Temple's inequality for the quantum Fredrickson–Andersen model on a tetrahedron

The bonds ⟨ij⟩ are 1–2, 1–3, 1–4, 2–3, 2–4, 3–4. Each site is 0 or 1 (excited, at energy δ), and at least one is excited. A site flips with amplitude −g times its number of excited neighbours. Enclose the lowest eigenvalue E₀ for
  (a) g = 1; δ = 12
  (b) g = 1; δ = 4

Bounds on energies and overlaps are rounded outwards (lower ones down, upper ones up). Percentages come from the rounded numbers as printed.

(a) No off-diagonal element is positive, so by Perron–Frobenius some ground state is nonnegative and has every symmetry. Up to the site permutations (1 2 3 4) and (1 2), the amplitudes (with their weights) are ψ₁ on 1000 (4), ψ₂ on 1100 (6), ψ₃ on 1110 (4), ψ₄ on 1111 (1). The weight w counts the configurations that share an amplitude. H is symmetric for the squared norm Σ wψ², and ⟨H⟩ = Σ wψ(Hψ)/Σ wψ². On the amplitudes, H acts as
  (Hψ)₁ = 12ψ₁ − 3ψ₂
  (Hψ)₂ = −2ψ₁ + 24ψ₂ − 4ψ₃
  (Hψ)₃ = −6ψ₂ + 36ψ₃ − 3ψ₄
  (Hψ)₄ = −12ψ₃ + 48ψ₄

Delete row and column 1. What is left maps (4, 2, 1) to (88, 45, 24), so none of its levels is below the smallest entry-by-entry ratio of the second vector to the first (Barta). By interlacing, the second level of these equations is at least β = 22. Then ⟨(H − E₀)(H − β)⟩ ≥ 0 gives E₀ ≥ ⟨H⟩ − σ²/(β − ⟨H⟩), for a state of variance σ² with ⟨H⟩ < β (Temple), while E₀ ≤ ⟨H⟩.

ψ = (4, 1, 0, 0) has Hψ = (45, 16, −6, 0), and
  ⟨ψ|ψ⟩ = 64 + 6 = 70
  ⟨ψ|Hψ⟩ = 720 + 96 = 816
  ⟨Hψ|Hψ⟩ = 8100 + 1536 + 144 = 9780
So ⟨H⟩ = 816/70 = 408/35 ≤ 11.6572 and σ² = 9780/70 − (816/70)² ≈ 3.8253. In terms of the three sums, Temple's bound is (β⟨ψ|Hψ⟩ − ⟨Hψ|Hψ⟩)/(β⟨ψ|ψ⟩ − ⟨ψ|Hψ⟩), so E₀ ≥ [22·816 − 9780]/[22·70 − 816] = 2043/181 ≥ 11.2872.

ψ = (16, 3, 1, 0) has Hψ = (183, 36, 18, −12), and
  ⟨ψ|ψ⟩ = 1024 + 54 + 4 = 1082
  ⟨ψ|Hψ⟩ = 11712 + 648 + 72 = 12432
  ⟨Hψ|Hψ⟩ = 133956 + 7776 + 1296 + 144 = 143172
So ⟨H⟩ = 12432/1082 = 6216/541 ≤ 11.4899 and σ² = 143172/1082 − (12432/1082)² ≈ 0.3053. Then E₀ ≥ [22·12432 − 143172]/[22·1082 − 12432] ≥ 11.4607. This state's squared overlap with the ground state is at least (β − ⟨H⟩)/(β − E₀) (Eckart), and so by the lower bound at least 0.997.

Hence 11.4607 ≤ E₀ ≤ 11.4899, a gap of 5.7% of the trial energy's depth below the best unsymmetrized configuration (at 12). Numerically (uncertified) E₀ ≈ 11.4783, so the lower bound has 60% of the slack.

(b) Now
  (Hψ)₁ = 4ψ₁ − 3ψ₂
  (Hψ)₂ = −2ψ₁ + 8ψ₂ − 4ψ₃
  (Hψ)₃ = −6ψ₂ + 12ψ₃ − 3ψ₄
  (Hψ)₄ = −12ψ₃ + 16ψ₄

Delete row and column 2. What is left maps (1, 1, 2) to (4, 6, 20), so β = 4.

ψ = (4, 3, 2, 2) has Hψ = (7, 8, 0, 8), and
  ⟨ψ|ψ⟩ = 64 + 54 + 16 + 4 = 138
  ⟨ψ|Hψ⟩ = 112 + 144 + 16 = 272
  ⟨Hψ|Hψ⟩ = 196 + 384 + 64 = 644
So ⟨H⟩ = 272/138 = 136/69 ≤ 1.9711 and σ² = 644/138 − (272/138)² ≈ 0.7818. Then E₀ ≥ [4·272 − 644]/[4·138 − 272] = 111/70 ≥ 1.5857.

ψ = (13, 9, 7, 6) has Hψ = (25, 18, 12, 12), and
  ⟨ψ|ψ⟩ = 676 + 486 + 196 + 36 = 1394
  ⟨ψ|Hψ⟩ = 1300 + 972 + 336 + 72 = 2680
  ⟨Hψ|Hψ⟩ = 2500 + 1944 + 576 + 144 = 5164
So ⟨H⟩ = 2680/1394 = 1340/697 ≤ 1.9226 and σ² = 5164/1394 − (2680/1394)² ≈ 0.0083. Then E₀ ≥ [4·2680 − 5164]/[4·1394 − 2680] = 1389/724 ≥ 1.9185. This state's squared overlap with the ground state is at least 0.998.

Hence 1.9185 ≤ E₀ ≤ 1.9226, a gap of 0.20% of the trial energy's depth below the best unsymmetrized configuration (at 4). Numerically E₀ ≈ 1.92182, so the lower bound has 81% of the slack.